OHe⁹⁺ at a bond length of 2.5, lowest δ state: bounding the mean inverse distance from the nucleus of charge 2 from both sides by a moment bootstrap

An electron moves around two fixed nuclei on the z axis: A, of charge 8, at z = −1.25, and B, of charge 2, at z = 1.25. Its distances are a from A and b from B. E is the lowest level with angular momentum 2 about the z axis. In atomic units, without the constant Coulomb energy between A and B,
  H = −∇²/2 + V, with V = −8/a − 2/b.
Take it as known from a trial state that E ≤ −4.30039. The trial state's other means are not bounds, however. The task is to bound the mean inverse distance from the nucleus of charge 2 in the exact state, without a basis set.

The configurations are |a − b| ≤ 2.5 ≤ a + b. Let c = (a² + b² − 6.25)/(2ab), the cosine of the angle between the directions to A and B. The lowest state is unique and has no nodes beyond those that its symmetry forces, so it is χ times a function of a and b, where χ = (x + iy)². As ∇²χ = 0, ∇²(χf) = χΔf, where Δf = ∇²f + 2∇χ·∇f/χ. Then
  |∇a|² = 1, |∇b|² = 1, ∇a·∇b = c, Δa = 6/a, Δb = 6/b.
The quantity to bound is the mean of O = 1/b. In the trial state, which comes from a large variational calculation, this mean is about 0.378 (computed).

Let ψ be the lowest state, ⟨X⟩ the mean of X with weight |ψ|², and g = ∇ ln(ψ/χ). For any function f, ⟨f(H − E)⟩ = 0, which after integrating by parts reads
  ⟨f|g|²/2 + f(V − E) − Δf/4⟩ = 0.
For any vector field Y, integrating by parts gives
  ⟨Y·g + div Y/2⟩ = 0,
where div includes the weight |χ|², so that div(h∇v) = ∇h·∇v + hΔv. Here Y and ∇f must stay bounded near the charges, have no jumps, and grow at most like a power, so that no boundary term is left. The bootstrap keeps a few of these identities, forgets that they come from a wave function, and allows any probability distribution of the configuration and of g that satisfies them. The bound is the most extreme mean of any allowed distribution. An identity that this distribution already satisfies can't improve it alone. One that it violates may not either, if other distributions tie with it. To prove a bound, add the identities with multipliers, so that f and Y become sums. Completing the square in g gives
  ⟨f(V − E) − Δf/4 + div Y/2 − |Y|²/(2f)⟩ ≤ 0, provided that f ≥ 0.
As f ≥ 0, this stays true with E raised to −4.30039. Call the function in these brackets U. Then if O + U ≥ C everywhere, ⟨O⟩ ≥ C, and if O − U ≤ C everywhere, ⟨O⟩ ≤ C. “Proved” means that this was verified rigorously for all configurations by Bernstein subdivision. Proved bounds are rounded outwards. Limits are for ε → 0⁺, and a vanishing probability can still add to a mean that is large there. The distributions are rounded, so they meet even the kept identities only to within about 3% of their terms.

Each round scans a list of 26 simple identities (27 for the upper bound) for single additions, taking each f with its matching Y. It also looks for groups, by adding all the identities up to some degree and, if they gain, dropping the least useful in turn. It sets aside additions that gain too little, are numerically doubtful, or would bring more than 6 new identities or 14 in all. Of the rest it keeps the one with the largest estimate of ln(old gap/new gap)/(n + 1), even if another has a better bound. Here n is the number of identities added, and the gap is to the trial state's mean of O. Any other additions shown are picked afterwards, and only if their bounds are worse and don't nearly tie. The tests on the distributions also come afterwards, and play no part in the choice.

First the lower bound. Start with (1), (2) and (3):
  (1) f = 1: ⟨|g|²⟩/2 − 8⟨1/a⟩ − 2⟨1/b⟩ − E = 0.
  (2) Y = ∇a: ⟨∇a·g⟩ + 3⟨1/a⟩ = 0.
  (3) Y = ∇b: ⟨∇b·g⟩ + 3⟨1/b⟩ = 0.
With f = 0.49987 and Y = 1.333∇a, ⟨O⟩ ≥ 0.3722 is proved.
The allowed distribution with the smallest ⟨O⟩ is about this one (computed), which no wave function has:
  probability 0.707 at a = 2, b = 4.5 (on the axis, on the side of A), with g = −2.67∇a
  probability 0.23 at a = 1, b = 1.5 (between A and B, on the side of A), with g = −2.67∇a
  probability 0.063 at a = 1.5, b = 1 (between A and B, on the side of B), with g = −2.67∇a
  probability 0.26ε at a = ε, b = 2.5 + ε (at A), with g = −2.67∇a

Round 1. Some of the candidate identities, tested on this distribution with E = −4.30039:
  (4) f = b: ⟨b|g|²⟩/2 − 3⟨1/b⟩/2 − 2 − 8⟨b/a⟩ − E⟨b⟩ = 0.
    Here the left side is 12.8 − 0.6 − 2.0 − 21.0 + 15.4 ≈ 4.6.
  (5) Y = b∇a: ⟨b∇a·g⟩ + 3⟨b/a⟩ + ⟨c⟩/2 = 0.
    Here the left side is −9.58 + 7.88 + 0.21 ≈ −1.49.
  (6) Y = b∇b: ⟨b∇b·g⟩ + 7/2 = 0.
    Here the left side is −7.41 + 3.50 ≈ −3.91.
  (7) Y = a∇a: ⟨a∇a·g⟩ + 7/2 = 0.
    Here the left side is −4.64 + 3.50 ≈ −1.14.
  (8) f = a: ⟨a|g|²⟩/2 − 3⟨1/a⟩/2 − 8 − 2⟨a/b⟩ − E⟨a⟩ = 0.
    Here the left side is 6.20 − 1.33 − 8.00 − 1.12 + 7.48 ≈ 3.23.
  (9) Y = a∇b: ⟨a∇b·g⟩ + 3⟨a/b⟩ + ⟨c⟩/2 = 0.
    Here the left side is −2.91 + 1.69 + 0.21 ≈ −1.01.
Adding identities to those kept so far would give (computed):
  (4), (5), (6) and (7): ⟨O⟩ ≥ 0.3766
  (7), (8) and (9): no gain (meaning under about 1% of what is left to gain)
Keep (4), (5), (6) and (7). Leaving one of them out would give, for example (computed):
  (4), (5) and (6) alone: ⟨O⟩ ≥ 0.3733
  (4), (5) and (7) alone: ⟨O⟩ ≥ 0.3752
With f = 0.47435 + 0.1303b and Y = (1.184 − 0.007a + 0.38b)∇a + (0.0908 + 0.006b)∇b, ⟨O⟩ ≥ 0.37655 is proved.
The allowed distribution with the smallest ⟨O⟩ is about this one (computed), which no wave function has:
  probability 0.746 at a = 1.22, b = 2.55 (on the side of A), with g = −2.66∇a − 0.13∇b
  probability 0.18 at a = 1.3, b = 3.8 (on the axis, on the side of A), with g = −2.7∇a − 0.12∇b
  probability 0.043 at a = 0.3, b = 2.2 (between A and B, on the side of A), with g = −2.65∇a − 0.14∇b
  probability 0.031 at a = 4.3, b = 1.8 (on the axis, on the side of B), with g = −2.59∇a − 0.14∇b

Round 2. Some of the candidate identities, tested on this distribution with E = −4.30039:
  (10) f = ab: ⟨ab|g|²⟩/2 − 3⟨a/b⟩/2 − 3⟨b/a⟩/2 − 2⟨a⟩ − 8⟨b⟩ − ⟨c⟩/2 − E⟨ab⟩ = 0.
    Here the left side is 13.0 − 0.7 − 3.6 − 2.6 − 21.9 − 0.2 + 15.0 ≈ −1.0.
  (11) Y = ab∇a: ⟨ab∇a·g⟩ + 7⟨b⟩/2 + ⟨ac⟩/2 = 0.
    Here the left side is −9.49 + 9.58 + 0.30 ≈ 0.39.
  (12) Y = ab∇b: ⟨ab∇b·g⟩ + 7⟨a⟩/2 + ⟨bc⟩/2 = 0.
    Here the left side is −5.12 + 4.52 + 0.59 ≈ −0.01.
  (8) as above.
    Here the left side is 4.78 − 1.35 − 8.00 − 1.00 + 5.55 ≈ −0.02.
  (9) as above.
    Here the left side is −1.79 + 1.50 + 0.19 ≈ −0.10.
  (13) f = b²: ⟨b²|g|²⟩/2 − 7/2 − 8⟨b²/a⟩ − 2⟨b⟩ − E⟨b²⟩ = 0.
    Here the left side is 29.0 − 3.5 − 53.5 − 5.5 + 33.4 ≈ −0.1.
  (14) Y = b²∇b: ⟨b²∇b·g⟩ + 4⟨b⟩ = 0.
    Here the left side is −11.3 + 10.9 ≈ −0.4.
  (15) Y = b²∇a: ⟨b²∇a·g⟩ + 3⟨b²/a⟩ + ⟨bc⟩ = 0.
    Here the left side is −21.2 + 20.1 + 1.2 ≈ 0.1.
Adding identities to those kept so far would give (computed):
  (10), (11) and (12): ⟨O⟩ ≥ 0.37668
  (8) and (9): ⟨O⟩ ≥ 0.37694
  (9): ⟨O⟩ ≥ 0.37663
  (13), (14) and (15): ⟨O⟩ ≥ 0.37744
Keep (13), (14) and (15). Leaving one of them out would give, for example (computed):
  (13) and (14) alone: ⟨O⟩ ≥ 0.37672
  (13) and (15) alone: ⟨O⟩ ≥ 0.37734
With f = 0.49917 + 0.0564b + 0.0159b² and Y = (1.2984 − 0.0054a + 0.152b + 0.047b²)∇a + (0.0297 + 0.0294b − 0.0005b²)∇b, ⟨O⟩ ≥ 0.37741 is proved.
The allowed distribution with the smallest ⟨O⟩ is about this one (computed), which no wave function has:
  probability 0.643 at a = 1.27, b = 3.05 (on the side of A), with g = −2.68∇a − 0.14∇b
  probability 0.33 at a = 1.34, b = 2.11 (on the side of A), with g = −2.64∇a − 0.13∇b
  probability 0.019 at a = 0.13, b = 2.37 (between A and B, on the side of A), with g = −2.66∇a − 0.13∇b
  probability 0.008 at a = 3.4, b = 5.5 (on the side of A), with g = −2.74∇a − 0.14∇b

Round 3. Some of the candidate identities, tested on this distribution with E = −4.30039:
  (9) as above.
    Here the left side is −1.56 + 1.45 + 0.19 ≈ 0.08.
  (16) f = a²: ⟨a²|g|²⟩/2 − 7/2 − 2⟨a²/b⟩ − 8⟨a⟩ − E⟨a²⟩ = 0.
    Here the left side is 6.4 − 3.5 − 1.3 − 10.3 + 7.4 ≈ −1.3.
  (17) Y = a²∇a: ⟨a²∇a·g⟩ + 4⟨a⟩ = 0.
    Here the left side is −4.70 + 5.15 ≈ 0.45.
  (8) as above.
    Here the left side is 4.79 − 1.35 − 8.00 − 0.97 + 5.54 ≈ 0.01.
  (10) as above.
    Here the left side is 13.4 − 0.7 − 3.6 − 2.6 − 22.0 − 0.2 + 15.4 ≈ −0.3.
  (11) as above.
    Here the left side is −9.79 + 9.61 + 0.26 ≈ 0.08.
  (12) as above.
    Here the left side is −4.88 + 4.51 + 0.59 ≈ 0.22.
Adding identities to those kept so far would give (computed):
  (9), (16) and (17): ⟨O⟩ ≥ 0.37769
  (8) and (9): ⟨O⟩ ≥ 0.37760
  (9): ⟨O⟩ ≥ 0.37746
  (10), (11) and (12): ⟨O⟩ ≥ 0.37752
Keep (9), (16) and (17). Leaving one of them out would give, for example (computed):
  (9) and (16) alone: ⟨O⟩ ≥ 0.37746
  (9) and (17) alone: ⟨O⟩ ≥ 0.37746
With f = 0.64168 + 0.1082b − 0.0079a² + 0.0084b² and Y = (1.6477 − 0.013a + 0.31b − 0.024a² + 0.024b²)∇a + (0.07637 + 0.0168a + 0.0178b − 0.0005b²)∇b, ⟨O⟩ ≥ 0.37767 is proved.
One more round was tried, but did not end in a better proved bound.

Now the upper bound. Start with (1), (2) and (3).
With f = 0.25 and Y = 0.67∇a + 0.5∇b, ⟨O⟩ ≤ 1.67 is proved.
The allowed distribution with the largest ⟨O⟩ is about this one (computed), which no wave function has:
  probability 1 at a = 2, b = 4.5 (on the axis, on the side of A), with g = −2.68∇a − 2∇b
  probability 1.4ε at a = 2.5 + ε, b = ε (at B), with g = −2.68∇a − 2∇b
  probability 1.1ε at a = ε, b = 2.5 + ε (at A), with g = −2.68∇a − 2∇b

Round 1. Some of the candidate identities, tested on this distribution with E = −4.30039:
  (4) as above.
    Here the left side is 49.3 − 2.4 − 2.0 − 40.0 + 19.4 ≈ 24.3.
  (5) as above.
    Here the left side is −21.1 + 15.0 + 0.5 ≈ −5.6.
  (6) as above.
    Here the left side is −21.1 + 3.5 ≈ −17.6.
  (7) as above.
    Here the left side is −9.36 + 3.50 ≈ −5.86.
  (16) as above.
    Here the left side is 43.8 − 3.5 − 19.3 − 16.0 + 17.2 ≈ 22.2.
  (17) as above.
    Here the left side is −18.7 + 8.0 ≈ −10.7.
  (18) Y = a²∇b: ⟨a²∇b·g⟩ + 3⟨a²/b⟩ + ⟨ac⟩ = 0.
    Here the left side is −18.7 + 28.9 + 2.0 ≈ 12.2.
  (8) as above.
    Here the left side is 21.9 − 2.4 − 8.0 − 7.9 + 8.6 ≈ 12.2.
  (9) as above.
    Here the left side is −9.4 + 11.8 + 0.5 ≈ 2.9.
  (19) f = ab²: ⟨ab²|g|²⟩/2 − 7⟨a⟩/2 − 3⟨b²/a⟩/2 − 2⟨ab⟩ − 8⟨b²⟩ − ⟨bc⟩ − E⟨ab²⟩ = 0.
    Here the left side is 444 − 7 − 26 − 18 − 162 − 5 + 174 ≈ 400.
  (20) Y = ab²∇a: ⟨ab²∇a·g⟩ + 7⟨b²⟩/2 + ⟨abc⟩ = 0.
    Here the left side is −190 + 71 + 9 ≈ −110.
  (21) Y = ab²∇b: ⟨ab²∇b·g⟩ + 4⟨ab⟩ + ⟨b²c⟩/2 = 0.
    Here the left side is −190 + 36 + 10 ≈ −144.
Adding identities to those kept so far would give (computed):
  (4), (5), (6) and (7): ⟨O⟩ ≤ 0.45
  (16), (17) and (18): ⟨O⟩ ≤ 0.50
  (7), (8) and (9): ⟨O⟩ ≤ 0.57
  (19), (20) and (21): no gain
Keep (4), (5), (6) and (7). Leaving one of them out would give, for example (computed):
  (4), (5) and (6) alone: ⟨O⟩ ≤ 0.60
  (4), (5) and (7) alone: ⟨O⟩ ≤ 0.94
With f = 0.25 + 0.035b and Y = (0.17 − 0.05a + 0.3b)∇a + (0.55 − 0.15b)∇b, ⟨O⟩ ≤ 0.449 is proved.
The allowed distribution with the largest ⟨O⟩ is about this one (computed), which no wave function has:
  probability 0.906 at a = 1.22, b = 2.7 (on the side of A), with g = −2.67∇a − 0.42∇b
  probability 0.047 at a = 2.84, b = 0.52 (on the side of B), with g = −0.686∇a − 1.76∇b
  probability 0.047 at a = 0.3, b = 2.2 (between A and B, on the side of A), with g = −2.49∇a − 0.67∇b
  probability 0.025ε at a = 1/ε, b = 1/ε + 2.5 (far away, on the axis, on the side of A), with g = −7.14∇a + 4.29∇b

Round 2. Some of the candidate identities, tested on this distribution with E = −4.30039:
  (13) as above.
    Here the left side tends to +∞.
  (15) as above.
    Here the left side tends to −∞.
  (14) as above.
    Here the left side tends to −∞.
  (19) as above.
    Here the left side tends to +∞.
  (20) as above.
    Here the left side tends to −∞.
  (21) as above.
    Here the left side tends to −∞.
  (9) as above.
    Here the left side is −1.94 + 2.02 + 0.17 ≈ 0.25.
  (8) as above.
    Here the left side is 4.99 − 1.37 − 8.00 − 1.34 + 5.50 ≈ −0.22.
Adding identities to those kept so far would give (computed):
  (13), (14) and (15): ⟨O⟩ ≤ 0.412
  (19), (20) and (21): no gain
  (9): ⟨O⟩ ≤ 0.444
  (8) and (9): ⟨O⟩ ≤ 0.442
Keep (13), (14) and (15). Leaving one of them out would give, for example (computed):
  (13) and (15) alone: no gain
  (13) and (14) alone: ⟨O⟩ ≤ 0.417
With f = 0.4098 − 0.09b + 0.009b² and Y = (0.26 − 0.03a + 0.31b − 0.06b²)∇a + (0.63 − 0.34b + 0.05b²)∇b, ⟨O⟩ ≤ 0.414 is proved.
The allowed distribution with the largest ⟨O⟩ is about this one (computed), which no wave function has:
  probability 0.757 at a = 1.29, b = 2.62 (on the side of A), with g = −2.64∇a − 0.35∇b
  probability 0.12 at a = 1.15, b = 3.65 (on the axis, on the side of A), with g = −2.77∇a − 0.27∇b
  probability 0.078 at a = 0.4, b = 2.1 (between A and B, on the side of A), with g = −2.44∇a − 0.52∇b
  probability 0.045 at a = 3.37, b = 0.87 (on the axis, on the side of B), with g = −1.13∇a − 1.1∇b

Round 3. Some of the candidate identities, tested on this distribution with E = −4.30039:
  (18) as above.
    Here the left side is −3.16 + 3.35 + 0.59 ≈ 0.78.
  (9) as above.
    Here the left side is −1.91 + 1.80 + 0.17 ≈ 0.06.
  (11) as above.
    Here the left side is −9.01 + 9.19 + 0.29 ≈ 0.47.
Adding identities to those kept so far would give (computed):
  (18): ⟨O⟩ ≤ 0.409
  (9): ⟨O⟩ ≤ 0.410
  (11): ⟨O⟩ ≤ 0.404
Keep (11). With f = 0.4569 − 0.09b + 0.007b² and Y = (0.405 − 0.073a + 0.31b + 0.02ab − 0.07b²)∇a + (0.628 − 0.34b + 0.05b²)∇b, ⟨O⟩ ≤ 0.405 is proved.
The allowed distribution with the largest ⟨O⟩ is about this one (computed), which no wave function has:
  probability 0.806 at a = 1.26, b = 2.55 (on the side of A), with g = −2.61∇a − 0.32∇b
  probability 0.12 at a = 1.07, b = 3.57 (on the axis, on the side of A), with g = −2.75∇a − 0.23∇b
  probability 0.047 at a = 0.325, b = 2.175 (between A and B, on the side of A), with g = −2.51∇a − 0.42∇b
  probability 0.017 at a = 3.05, b = 0.55 (on the axis, on the side of B), with g = −0.892∇a − 1.11∇b
  probability 0.01 at a = 7, b = 4.5 (on the axis, on the side of B), with g = −2.59∇a − 0.57∇b

Round 4. Some of the candidate identities, tested on this distribution with E = −4.30039:
  (12) as above.
    Here the left side is −5.11 + 4.48 + 0.48 ≈ −0.15.
  (22) f = a²b: ⟨a²b|g|²⟩/2 − 3⟨a²/b⟩/2 − 7⟨b⟩/2 − 2⟨a²⟩ − 8⟨ab⟩ − ⟨ac⟩ − E⟨a²b⟩ = 0.
    Here the left side is 25.4 − 1.4 − 9.2 − 4.1 − 27.4 − 0.5 + 26.0 ≈ 8.8.
  (23) Y = a²b∇a: ⟨a²b∇a·g⟩ + 4⟨ab⟩ + ⟨a²c⟩/2 = 0.
    Here the left side is −17.4 + 13.7 + 0.6 ≈ −3.1.
  (24) Y = a²b∇b: ⟨a²b∇b·g⟩ + 7⟨a²⟩/2 + ⟨abc⟩ = 0.
    Here the left side is −12.1 + 7.2 + 1.5 ≈ −3.4.
  (16) as above.
    Here the left side is 8.1 − 3.5 − 1.9 − 10.2 + 8.9 ≈ 1.4.
  (17) as above.
    Here the left side is −5.74 + 5.12 ≈ −0.62.
  (18) as above.
    Here the left side is −3.63 + 2.82 + 0.53 ≈ −0.28.
  (9) as above.
    Here the left side is −1.76 + 1.65 + 0.17 ≈ 0.06.
Adding identities to those kept so far would give (computed):
  (12): ⟨O⟩ ≤ 0.4029
  (22), (23) and (24): ⟨O⟩ ≤ 0.3966
  (16), (17) and (18): ⟨O⟩ ≤ 0.4003
  (18): ⟨O⟩ ≤ 0.4032
  (9): no gain
Keep (22), (23) and (24). Leaving one of them out would give, for example (computed):
  (22) and (24) alone: ⟨O⟩ ≤ 0.3990
With f = 0.4406 + 0.082b − 0.04b² + 0.0073a²b and Y = (0.306 − 0.125a + 0.8b + 0.047ab − 0.2b² + 0.02a²b)∇a + (0.7747 − 0.4b + 0.05b² − 0.0003a²b)∇b, ⟨O⟩ ≤ 0.3972 is proved.

Together, 0.37767 ≤ ⟨O⟩ ≤ 0.3972.